Can He₂H⁴⁺ as a bent triatomic hold together at any size?

Nuclei 1–3, of charges 2, 1, 2, are fixed in the xy plane with R₁₂ = a, R₂₃ = a and an angle of 150° at 2, which the x axis bisects. An electron in ℝ³, at distances r₁, r₂, r₃ from them, has H = −½Δ − 2/r₁ − 1/r₂ − 2/r₃ in atomic units. Does its ground energy E(a), plus the nuclear repulsion, ever fall below He⁺'s −2? If the charges are multiplied by t, below which t* does some size fall under the scaled atom's −2t²?

Bounds are rounded outwards (lower ones down, upper ones up), with coefficients of −1/a² rounded up and sizes after "up to" rounded down. The gap comes from the printed bounds.

The point group C₂v makes the sites within {1,3} equivalent. The repulsion is u/a with u = 4/1 + 4/1.93, which with exact distances is between 6.07 and 6.08. So He₂H⁴⁺ can be bound only where B = a(−2 − E) exceeds u.

Large a. For any vector field F, ‖∇ψ + Fψ‖² ≥ 0 shows that E is above the least value of W = potential + ½div F − ½F². Take F radial, of size Z(1 − r²/(0.5a)²), within 0.5a of each nucleus Z, and zero elsewhere. There the other charges Z′, at distances xa, attract by at most Φ/a + Gr/a², with Φ = Σ Z′/x and G = Σ Z′/(x(x − 0.5)). So W ≥ −Z²/2 − Φ/a − Gr/a² + (Z²r²/2 − 2Zr)/(0.5a)². Minimizing over r leaves −Z²/2 − Φ/a − (2 + 0.25G/Z)²/(0.5a²). Outside, W is harmonic, and it jumps up on leaving a sphere, so it is no lower. With exact distances and Φ and G rounded up, E is above the least of these:
site 1: Φ = 1/1 + 2/1.93 ≈ 2.04 and G = 1/(1×0.5) + 2/(1.93×1.43) ≈ 2.73, giving −2 − 2.04/a − 11/a²;
site 2: Φ = 4/1 ≈ 4 and G = 4/(1×0.5) ≈ 8, giving −0.5 − 4/a − 32/a².

Small a. E rises with a (Lieb–Simon) from the united atom's −12.5, so B ≤ u up to a = 6.07/10.5 ≥ 0.57. Birman–Schwinger floors carry that on. They keep 4 shells of Sturmians a site, and overstate the attraction by giving all later shells the next one's strength, 1/5:
E(0.57) ≥ −6.15 covers a ≤ 6.07/4.15, so up to 1.4.
E(1.4) ≥ −3.86 covers a ≤ 6.07/1.86, so up to 3.2.
E(3.2) ≥ −3.39 covers a ≤ 6.07/1.39, so up to 4.3.
From 4.3 on, the large-a formula gives B ≤ 5.0 ≤ 6.07. So no size of this He₂H⁴⁺ is bound. With 1, 2 and 3 shells the steps only get to 1.4, 2.4 and 3.3. It takes 3 steps with 4 shells (30 ms) and 3 steps with 6 shells (90 ms).

Charges times t, at size a/t, have t² times the energy and t³ times the repulsion, so t* = sup B/u. (Below it the cluster beats one atom and bare nuclei, though it may still break up in other ways.) The floors below use 15 shells, or where starred Neumann bracketing with a sphere around each nucleus. Between rows E rises, and a²E lies above its chord, being a minimum of functions linear in a. That gives a ceiling on B throughout the stretch from the row before. The last column, from Gaussians, is uncertified.
a | E ≥ | B ≤ | B ≤, throughout | B ≈
0.25 | −8.794 | 1.70 | 2.20 | 1.70
0.5 | −6.531 | 2.27 | 2.27 | 2.26
0.75 | −5.266 | 2.45 | 2.46 | 2.45
1 | −4.467 | 2.47 | 2.50 | 2.46
1.25 | −3.928 | 2.41 | 2.48 | 2.40
1.5 | −3.550 | 2.33 | 2.41 | 2.31
2 | −3.093 | 2.19 | 2.35 | 2.16
2.5 | −2.857 | 2.15 | 2.23 | 2.08
3 | −2.720 | 2.16 | 2.20 | 2.05
4 | −2.569 | 2.28 | 2.38 | 2.04
5 | −2.492 | 2.46 | 2.51 | 2.04
6 | −2.450 | 2.70 | 2.72 | 2.04
7.5 | −2.395* | 2.97 | 3.04 | 2.04
10 | −2.274* | 2.74 | 3.22 | 2.04
Beyond 10, the large-a formula gives B ≤ 3.14. At a = 1 a Sturmian trial function has E ≤ −4.459, so B reaches 2.45. The ceiling 3.22 comes from 7.5 ≤ a ≤ 10, where B is really about 2.04, so most of the slack there is in the floors. So 2.45/6.08 ≤ t* ≤ 3.22/6.07, or t* is in [0.402, 0.531], a gap of 32% of the lower end.